A separable force with a repulsive part

(a) An s wave u(r), with u(0) = 0, has the energy ∫u′² − g(∫Au)² + h(∫Bu)², where A = e^(−r/2), B = e^(−2r), g = 60 and h = 6. Enclose its lowest energy E₀.
(b) As in (a), with h = 200.

Bounds are rounded outwards (lower ones down, upper ones up), and the test's values are rounded towards 1. Gaps and percentages come from the rounded numbers as printed.

(a) Dropping both positive terms, E₀ ≥ −g∫A² = −60(1) = −60. To keep the kinetic energy, let [·, ·] be the form of the inverse of κ² − d²/dr², so that [e^(−ar), e^(−br)] = 1/((a + b)(a + κ)(b + κ)). By Cauchy–Schwarz, E₀ ≥ −κ² exactly when g([A, A] − [A, B]²/(1/h + [B, B])) ≤ 1.

Without the repulsion, κ = 8 passes, as g[A, A] = 60(4/289) = 240/289 ≤ 1. So E₀ ≥ −64.

At κ = 15/2, [A, A] = 1/64, [A, B] = 1/190 and [B, B] = 1/361. The test gives 60(1/64 − (1/190)²/(367/2166)) ≤ 0.928, so E₀ ≥ −225/4.

At κ = 7, [A, A] = 4/225, [A, B] = 4/675 and [B, B] = 1/324. The test gives 60(4/225 − (4/675)²/(55/324)) ≥ 1.054, so E₀ < −49.

So −56.3 ≤ E₀ ≤ −49.0, a gap of 14% of the binding energy. Numerically (uncertified) E₀ ≈ −51.88. On the same scale the lower bounds −60.0, −64.0 and −56.3 miss it by 16%, 23% and 8.5%, and the upper by 5.6%.

(b) Dropping both positive terms, E₀ ≥ −g∫A² = −60(1) = −60.

Without the repulsion, κ = 8 passes, as g[A, A] = 60(4/289) = 240/289 ≤ 1. So E₀ ≥ −64.

At κ = 13/2, [A, A] = 1/49, [A, B] = 4/595 and [B, B] = 1/289. The test gives 60(1/49 − (4/595)²/(489/57800)) ≤ 0.904, so E₀ ≥ −169/4.

At κ = 6, [A, A] = 4/169, [A, B] = 1/130 and [B, B] = 1/256. The test gives 60(4/169 − (1/130)²/(57/6400)) ≥ 1.021, so E₀ < −36.

So −42.3 ≤ E₀ ≤ −36.0, a gap of 17% of the binding energy. Numerically (uncertified) E₀ ≈ −37.02. On the same scale the lower bounds −60.0, −64.0 and −42.3 miss it by 62%, 73% and 14%, and the upper by 2.8%.